Proving Temple's hypothesis for ¹Σg⁺, ³Σu⁺ and ¹Σu⁺ in two electrons on two charges 3/2 at R = 1.5 bohr

Two electrons move in the continuum around fixed point charges: X(1) and X(2) are a distance R apart, where R = 1.5. In atomic units Ĥ = h₁ + h₂ + 1/r₁₂, with h = −∇²/2 − (3/2)/r_X(1) − (3/2)/r_X(2). Energies omit the Coulomb energy among the centres, (9/4)/1.5 = 1.5. The point group is D∞h, of whose rotations about the z axis only multiples of 45° are used to sort the states. In each of the sectors ¹Σg⁺ (totally symmetric), ³Σu⁺ (transforming like z) and ¹Σu⁺, the levels are E₀ ≤ E₁ ≤ …, with each multiplet counted once. How much repulsion must a bound on E₁ keep for Temple's inequality to bound E₀?

Bounds are rounded outwards (lower ones and ρ down, upper ones up). Gaps and widths come from the printed numbers, and the gaps are rounded up.

For a normalized ψ of K symmetrized correlated Gaussians, λ = ⟨Ĥ⟩ is an upper bound and r = (Ĥ − λ)ψ is the residual. If λ < ρ ≤ E₁, then (Ĥ − E₀)(Ĥ − ρ) ≥ 0, which gives Temple's E₀ ≥ λ − ‖r‖²/(ρ − λ). Even with half its kinetic energy, h is certified to stay above −3.5. So with T the electrons' kinetic energy and any s > 0, Ĥ + c ≥ (T + s)/2 for c = 7 + s/2. Dividing the product by Ĥ + c discounts the residual's short wavelengths, and gives the weighted bound E₀ ≥ λ − μ(ρ + c)/(ρ − λ) for a certified μ ≥ 2⟨r|(T + s)⁻¹|r⟩. Both norms are rounded up far enough to cover the rounding of λ.

The states of h below −0.219 are counted by the eigenvalues above 1 of its Birman–Schwinger kernel. Expanding that in 1300 Sturmians, with a bound on the rest, shows that eigenvalue number 31 is at most 0.943, so there are only 30: 6×σg + 4×σu + 4×πu + 2×πg + 2×δg + δu + φu. Gaussian orbitals |i⟩ approximate those, and 2×σg + πg + σu + πu more, marked °, allow for correlation. Bounds on their residuals prove h ≥ Σ eᵢ|i⟩⟨i| − 0.219(1 − P), where P projects on all 37. These are the main ones used below, with their radius about the centre of charge and their e:

orbital | √⟨r²⟩ | e
1σg | 1.10 | −2.3500
1σu | 1.47 | −1.5348
2σg | 3.08 | −0.7851
2σu | 3.9 | −0.5760
3σg | 3.4 | −0.5403
3σu | 7.5 | −0.3089
4σu | 6.2 | −0.2861
7σg° | 3.1 | −0.0395
5σu° | 3.2 | −0.0362
8σg° | 3.8 | 0.0769

Without repulsion a configuration has its bare energy, the sum of its e. A state with an electron outside P is only known to lie above −2.3500 − 0.219 = −2.5690, a ceiling on every bound from these orbitals. Bazley's projection restores part of the repulsion: by Cauchy–Schwarz, 1/r₁₂ is at least the operator that is (Q r₁₂ Q)⁻¹ on a set Q of configurations and 0 elsewhere, so that replacement lowers every level. A bound is set either by an eigenvalue of the matrix inside Q or by something left outside. Q starts from the lowest two configurations. Each later step adds the lowest one outside if that holds the bound down, and otherwise the one that gains most at that step. The first few give a certificate: with their bare energies D on a diagonal and a rounded matrix M ≥ Q r₁₂ Q, completing squares in D + M⁻¹ − x leaves as many negative ones as there are eigenvalues below x. That is done with the exact M⁻¹ and shown rounded, without terms under 0.0005, and rounding M and x can leave it a little below the table's row for the same configurations. The conclusions use each table's last row, and not these short certificates. Each table also shows how far below λ the two bounds on E₀ fall with that ρ, rounded up.

¹Σg⁺ has 8·9/2 (σg⊗σg) + 5·6/2 (σu⊗σu) + 5·6/2 (πu⊗πu) + 3·4/2 (πg⊗πg) + 2·3/2 (δg⊗δg) + 1·2/2 (δu⊗δu) + 1·2/2 (φu⊗φu) = 77 configurations. With K = 128 (13 s), λ = −3.86539521, ‖r‖² = 0.0302, s = 2, c = 8 and μ = 7.06×10⁻⁷.

added to Q | its bare energy | ρ set by | ρ | ρ − λ | Temple gap | weighted gap
nothing |  | 1σg 2σg | −3.136 | 0.72939521 | 0.0415 | 0.00000471
(1σg)² | −2.3500 − 2.3500 = −4.7000 | 1σg 2σg | −3.136 | 0.72939521 | 0.0415 | 0.00000471
1σg 2σg | −2.3500 − 0.7851 = −3.1351 | (1σu)² | −3.070 | 0.79539521 | 0.0380 | 0.00000438
(1σu)² | −1.5348 − 1.5348 = −3.0696 | 1σg 3σg | −2.891 | 0.97439521 | 0.0310 | 0.00000371
1σg 3σg | −2.3500 − 0.5403 = −2.8903 | Q's matrix | −2.788 | 1.07739521 | 0.0281 | 0.00000342
1σg 8σg° | −2.3500 + 0.0769 = −2.2731 | Q's matrix | −2.781 | 1.08439521 | 0.0279 | 0.00000340
1σu 2σu | −1.5348 − 0.5760 = −2.1108 | Q's matrix | −2.778 | 1.08739521 | 0.0278 | 0.00000340
all 77 |  | Q's matrix | −2.760 | 1.10539521 | 0.0274 | 0.00000335

Dropping the repulsion already gives ρ > λ. For the first three, with x = −2.789:

rows of M | rows of M⁻¹, to four decimals | diagonal of D + M⁻¹ − x
1.410  −0.355  −0.342 | 0.7619  0.0820  0.1321 | −1.1491
−0.355  3.019  0.174 | 0.0820  0.3418  −0.0169 | −0.0043
−0.342  0.174  1.864 | 0.1321  −0.0169  0.5623 | 0.2817

The quadratic form is about −1.149(v₁ − 0.071v₂ − 0.115v₃)² + 0.297(v₃ − 0.025v₂)² + 0.0014v₂². Outside Q nothing is below 1σg 3σg at −2.8903, so E₁ ≥ −2.8903.

³Σu⁺ has 8·5 (σg⊗σu) + 5·3 (πu⊗πg) + 2·1 (δg⊗δu) = 57 configurations. With K = 128 (14 s), λ = −3.33686681, ‖r‖² = 0.0328, s = 2, c = 8 and μ = 9.65×10⁻⁷.

added to Q | its bare energy | ρ set by | ρ | ρ − λ | Temple gap | weighted gap
nothing |  | 1σg 2σu | −2.926 | 0.41086681 | 0.0799 | 0.00001192
1σg 1σu | −2.3500 − 1.5348 = −3.8848 | 1σg 2σu | −2.926 | 0.41086681 | 0.0799 | 0.00001192
1σg 2σu | −2.3500 − 0.5760 = −2.9260 | Q's matrix | −2.660 | 0.67686681 | 0.0485 | 0.00000762
1σg 5σu° | −2.3500 − 0.0362 = −2.3862 | 1σg 3σu | −2.659 | 0.67786681 | 0.0484 | 0.00000761
1σg 3σu | −2.3500 − 0.3089 = −2.6589 | Q's matrix | −2.656 | 0.68086681 | 0.0482 | 0.00000758
1σu 7σg° | −1.5348 − 0.0395 = −1.5743 | Q's matrix | −2.655 | 0.68186681 | 0.0482 | 0.00000757
1σu 2σg | −1.5348 − 0.7851 = −2.3199 | Q's matrix | −2.654 | 0.68286681 | 0.0481 | 0.00000756
all 57 |  | Q's matrix | −2.651 | 0.68586681 | 0.0479 | 0.00000753

Dropping the repulsion already gives ρ > λ. For the first three, with x = −2.656:

rows of M | rows of M⁻¹, to four decimals | diagonal of D + M⁻¹ − x
2.02  −0.32  −0.22 | 0.5090  0.0504  0.0545 | −0.7198
−0.32  3.84  −0.56 | 0.0504  0.2739  0.0640 | 0.0039
−0.22  −0.56  2.57 | 0.0545  0.0640  0.4077 | 0.6775

The quadratic form is about −0.720(v₁ − 0.070v₂ − 0.076v₃)² + 0.682(v₃ + 0.099v₂)² + 0.0007v₂². Outside Q nothing is below 1σg 3σu at −2.6589, so E₁ ≥ −2.6589.

¹Σu⁺ has 8·5 (σg⊗σu) + 5·3 (πu⊗πg) + 2·1 (δg⊗δu) = 57 configurations. With K = 256 (62 s), λ = −3.00801646, ‖r‖² = 0.0217, s = 2, c = 8 and μ = 4.61×10⁻⁷.

added to Q | its bare energy | ρ set by | ρ | ρ − λ | Temple gap | weighted gap
nothing |  | 1σg 2σu | −2.926 | 0.08201646 | 0.265 | 0.00002853
1σg 1σu | −2.3500 − 1.5348 = −3.8848 | 1σg 2σu | −2.926 | 0.08201646 | 0.265 | 0.00002853
1σg 2σu | −2.3500 − 0.5760 = −2.9260 | 1σg 3σu | −2.659 | 0.34901646 | 0.0622 | 0.00000706
1σg 3σu | −2.3500 − 0.3089 = −2.6589 | Q's matrix | −2.644 | 0.36401646 | 0.0597 | 0.00000679
1σg 5σu° | −2.3500 − 0.0362 = −2.3862 | Q's matrix | −2.637 | 0.37101646 | 0.0585 | 0.00000667
1σu 2σg | −1.5348 − 0.7851 = −2.3199 | 1σg 4σu | −2.637 | 0.37101646 | 0.0585 | 0.00000667
1σg 4σu | −2.3500 − 0.2861 = −2.6361 | Q's matrix | −2.635 | 0.37301646 | 0.0582 | 0.00000664
all 57 |  | Q's matrix | −2.628 | 0.38001646 | 0.0572 | 0.00000652

Dropping the repulsion already gives ρ > λ. For the first three, with x = −2.644:

rows of M | rows of M⁻¹, to four decimals | diagonal of D + M⁻¹ − x
1.325  −0.398  −0.171 | 0.7861  0.0907  0.0321 | −0.4547
−0.398  3.817  −1.034 | 0.0907  0.2832  0.0434 | 0.0012
−0.171  −1.034  7.112 | 0.0321  0.0434  0.1477 | 0.1328

The quadratic form is about −0.455(v₁ − 0.199v₂ − 0.071v₃)² + 0.135(v₃ + 0.368v₂)² + 0.0009v₂². Outside Q nothing is below 1σg 4σu at −2.6361, so E₁ ≥ −2.644.

Below, E₀ is enclosed by λ and the smallest gap. Separate Ritz calculations bound E₁ from above. The width of E₀'s enclosure is given relative to the ionization energy (the ion's ground energy, from a separate trial function, less this level's upper bound: −2.350 + 3.865 = 1.515 for ¹Σg⁺, −2.350 + 3.336 = 0.986 for ³Σu⁺, −2.350 + 3.008 = 0.658 for ¹Σu⁺).

sector | leading configurations of E₀ → E₁ (uncertified) | E₀ | width | E₁ | E₁ − E₀
¹Σg⁺ | (1σg)² (95%) → 1σg 2σg (82%) | [−3.86539856, −3.86539521] | 0.00022% | [−2.76, −2.751] | [1.105, 1.115]
³Σu⁺ | 1σg 1σu (98%) → 1σg 2σu (84%) | [−3.33687434, −3.33686681] | 0.00076% | [−2.651, −2.644] | [0.685, 0.693]
¹Σu⁺ | 1σg 1σu (85%) → 1σg 2σu (59%) | [−3.00802298, −3.00801646] | 0.00099% | [−2.628, −2.611] | [0.380, 0.398]

The second Ritz value of ψ's Gaussians, −2.720 in ¹Σg⁺ and −2.630 in ³Σu⁺, is above E₁ and would be a false ρ. The lowest triplet is ³Σu⁺, as the same methods give ³Πu ≥ −2.8471, ³Σg⁺ ≥ −2.7923, ³Πg ≥ −2.5824 and at least −2.5698 in every other sector.